A strict-correlation bound on the ground state of six electrons hopping on 5 sites of a kagome lattice

A finite lattice model has six spin-½ electrons, at most two per site. Along two unit vectors at 60°, the sites are A (3,0), B (2,1), C (1,2), D (2,2), E (0,3):

     A
    B
   C D
  E

The Coulomb pair energy 100/r is rounded to w = 100, 58, 50, 33 at squared distances r² = 1, 3, 4, 9. A pair on one site has w = 150. A trap 10r² around B gives the rounded site energies v = A 10, B 0, C 10, D 10, E 40. With n_i counting the particles on site i, the Hamiltonian is Ĥ = T + Σ v_i n_i + W, where W is the total repulsion and T hops with amplitude −t = −5 along the bonds AB, BC, BD, CD, CE. E₀ is its lowest eigenvalue.

Bounds are rounded outwards (lower ones down, upper ones up). Gaps come from the printed numbers.

The pair energies are
    A   B   C   D   E
A 150 100  50  58  33
B     150 100 100  50
C         150 100 100
D             150  58
E                 150

Upper bounds. Without hopping, the best configuration (list of occupied sites) is AADDEE, with repulsion 1046 and site energy 120, so E₀ ≤ 1166. A trial vector from diagonalizing 100 states of least |S_z| gives E₀ ≤ 1156.734, with ⟨n⟩ = A 1.99, B 0.26, C 0.14, D 1.64, E 1.97. Gaps are relative to the 9.266 that hopping gains.

Lower bounds. For any potential u, Ĥ = (T + Σ (v_i + u_i) n_i) + (W − Σ u_i n_i). The first part describes free fermions, and is at least the sum of its lowest filled levels, which are rounded down here. The second is classical, and is at least its minimum over the 45 configurations.
1. Take u = 0. The filled levels sum to −2·6.147 + 2·7.473 + 2·13.266 = 29.184. The classical minimum is 1046, at AADDEE. So E₀ ≥ 1075.184 (gap 880%).
2. Take u = −v, which leaves bare hopping. The filled levels sum to −2·11.514 − 2·3.091 + 2·0.000 = −29.210. The classical minimum is 1046 + 120 = 1166, at AADDEE. So E₀ ≥ 1136.790 (gap 215%).
3. Take the mean field of the trial occupations, Σ_{j≠i} w_ij ⟨n_j⟩ + 75⟨n_i⟩, rounded and shifted: u = (6, 159, 161, 57, 0). The filled levels sum to 2·15.824 + 2·39.807 + 2·66.467 = 244.196. The classical minimum is 1333 − 646 = 687, at ABBCCE. So E₀ ≥ 931.196 (gap 2434%).
4. Maximize over u, which is Kohn–Sham theory with the strictly correlated functional, and round: u = (0, 68, 68, 50, 0). The filled levels sum to 2·9.565 + 2·39.307 + 2·55.812 = 209.368. The classical minimum is 1064 − 118 = 946, at AABDEE (tied with AACDDE, AACDEE, AADDEE and ABDDEE). So E₀ ≥ 1155.368 (gap 15%).

Before u is rounded, mixtures of the free ground states and of the classical minima share one density, A 1.99, B 0.40, C 0.18, D 1.45, E 1.97 (uncertified; rounding makes them total 5.99). The determinant of the filled levels is itself a trial state, with energy at most 1161.6. The gap of 1.366 has two sources: the trial vector lies 1.016 above step 4's sum of levels and 0.350 above its classical minimum. Eight of the vector's likeliest configurations are
configuration | repulsion W | Σu | W − Σu above its minimum | probability
AADDEE | 1046 | 100 | 0 | 0.622
AABDEE | 1064 | 118 | 0 | 0.234
AACDEE | 1064 | 118 | 0 | 0.104
AACDDE | 1114 | 168 | 0 | 0.018
ABDDEE | 1114 | 168 | 0 | 0.0083
AABCDE | 1140 | 186 | 8 | 0.0053
AABCEE | 1132 | 136 | 50 | 0.0027
ABBDEE | 1140 | 186 | 8 | 0.0013

Changing the hopping, with u optimized anew and each gap relative to that hopping's gain:
t | E₀ ≥, with u = 0 | E₀ ≥, best u | E₀ ≤ | gap
2 | 1081.8 | 1164.098 | 1164.188 | 5.0%
5 | 1075.1 | 1155.368 | 1156.734 | 15%
20 | 1012.2 | 1085.44 | 1095.02 | 13%
50 | 845.3 | 922.90 | 938.93 | 7.1%
200 | −27.3 | 57.54 | 82.75 | 2.3%